Freezing one spin at a time: a lower bound for a C₁₃H₁₃ anion with one hexagon in the Hubbard model

The neutral parent is C₁₃H₁₃, with the SMILES [CH2]C(=C)c1ccccc1C=C([CH2])[CH2]. Its 13 carbons, numbered in that order, have one π orbital each, and the 13 bonds are 1–2–3, 4–5–…–12, 2–4, 4–9 and 11–13. The Hamiltonian is H = −t Σ hᵢⱼ + U Σ nᵢ↑nᵢ↓, where hᵢⱼ = Σσ (c†ᵢσ cⱼσ + h.c.) hops along a bond. Here t = 1 and U = 2, so energies are in units of t.

We bound E₀, the lowest energy of this finite lattice model with 14 π electrons, from below using only 13×13 matrices.

Bounds are rounded outwards (lower ones down, upper ones up), unless marked “about”. Gaps and percentages come from the printed numbers.

The Hückel levels are ±2.30677, ±1.79367, ±1.58331, ±1.11423, ±0.84451 and 0 (three times), so 14 free electrons leave an open shell, with four in the three orbitals at 0. Minimizing the one-body part and the interaction separately gives about −13.28. From above, the best determinant found, which breaks spin symmetry with |n↑ − n↓| up to 0.69, gives −8.390 and a matrix-product state of bond dimension 200 gives E₀ ≤ −9.064, a correlation energy of 0.674.

Every multiplet has a state with seven electrons of each spin. Write H = H↑ + H↓, where H↑ has the up spins' one-body terms and half of the interaction. The down electrons don't move in H↑ (a Falicov–Kimball model), so its minimum is found by freezing them on seven atoms, raising those by 1, and filling the lowest seven levels. H↓ has the same minimum. There are 1,716 patterns, in 918 symmetry classes, and all were bounded in interval arithmetic in 0.08 s. These are the lowest eight and the highest two. A bond is cut if just one of its ends holds a frozen electron.

frozen on | equivalent patterns | bonds cut | moving electrons there | energy ≥
{1, 2, 3, 5, 7, 9, 11} | 1 | 11 | 2.35 | −4.9685
{2, 5, 7, 9, 11, 12, 13} | 1 | 11 | 2.35 | −4.9347
{1, 3, 4, 5, 7, 9, 11} | 1 | 11 | 2.39 | −4.9269
{1, 3, 5, 6, 7, 9, 11} | 1 | 10 | 2.41 | −4.9117
{1, 3, 5, 7, 8, 9, 11} | 1 | 10 | 2.42 | −4.9031
{2, 4, 6, 8, 9, 10, 11} | 1 | 8 | 2.41 | −4.8813
{1, 3, 4, 6, 8, 9, 11} | 1 | 11 | 2.39 | −4.8791
{1, 3, 4, 6, 7, 9, 11} | 1 | 11 | 2.45 | −4.8707
{1, 3, 9, 10, 11, 12, 13} | 1 | 4 | not unique | −3.9976
{1, 2, 3, 10, 11, 12, 13} | 1 | 2 | not unique | −3.9752

With {1, 2, 3, 5, 7, 9, 11} frozen, the filled levels are −1.834, −1.334, −1, −0.716, −0.207, 0 and 0.123, and the next is 1.000. Before rounding, the filled levels add up to the table's first energy, so E₀ ≥ 2×(−4.9685) = −9.9370. That closes 79% of the distance from −13.28 to the upper bound and leaves 130% of the correlation energy.

Nothing yet makes the frozen and the moving electrons share one density, as the two spins do at Sᶻ = 0 in any multiplet. Adding Σ wᵢ(nᵢ↑ − nᵢ↓) to H↑ and subtracting it from H↓ leaves H unchanged, and keeps the halves mirror images. A moving electron now pays wᵢ and a frozen one −wᵢ. The table gives mean densities per spin and atom for the pattern above, each rounded on its own, and tuned values of w, with w₁ = 0.

equivalent atoms | frozen | moving | trial state | w
1, 3 | 1 | 0.26 | 0.51 | 0
2 | 1 | 0.49 | 0.51 | −0.16
4 | 0 | 0.69 | 0.55 | −0.13
5 | 1 | 0.32 | 0.52 | −0.15
6 | 0 | 0.71 | 0.55 | −0.12
7 | 1 | 0.32 | 0.52 | −0.15
8 | 0 | 0.72 | 0.54 | −0.13
9 | 1 | 0.35 | 0.53 | −0.18
10 | 0 | 0.80 | 0.64 | −0.03
11 | 1 | 0.36 | 0.53 | −0.16
12, 13 | 0 | 0.87 | 0.54 | 0.02

lowest patterns now | bonds cut | filled levels' sum ≥ | Σw over the pattern | energy ≥
{2, 5, 7, 9, 10, 12, 13} | 12 | −5.4022 | −0.63 | −4.7722
{2, 5, 7, 8, 10, 12, 13} | 11 | −5.3498 | −0.58 | −4.7698
{1, 2, 5, 7, 10, 12, 13} | 10 | −5.2183 | −0.45 | −4.7683
{1, 4, 6, 8, 10, 11, 12} | 10 | −5.3178 | −0.55 | −4.7678
{2, 4, 5, 7, 10, 12, 13} | 10 | −5.3465 | −0.58 | −4.7665
{2, 5, 7, 10, 11, 12, 13} | 8 | −5.3749 | −0.61 | −4.7649

So E₀ ≥ 2×(−4.7722) = −9.5444, and the gap shrinks by 45%, to 71% of the correlation energy. For other U and electron numbers N the same steps give:

U | N | a lowest pattern at w = 0 | bonds cut | E₀ ≥ | with tuned w | E₀ ≤ (determinant)
−4 | 14 | {2, 4, 6, 8, 10, 12, 13} | 12 | −36.280 | −36.101 | −33.719
0.5 | 14 | {1, 2, 3, 5, 7, 9, 11} | 11 | −13.819 | −13.691 | −13.515
4 | 14 | {1, 2, 3, 5, 7, 9, 11} | 11 | −5.741 | −5.278 | −2.866
8 | 14 | {1, 2, 4, 5, 7, 9, 11} | 9 | 0.670 | 1.036 | 3.760
16 | 14 | {1, 2, 4, 5, 7, 9, 11} | 9 | 10.304 | 10.674 | 13.032
2 | 12 | {4, 6, 8, 10, 12, 13} | 11 | −11.937 | −11.545 | −10.390
2 | 16 | {2, 4, 5, 6, 7, 8, 9, 11} | 6 | −7.422 | −6.005 | −5.146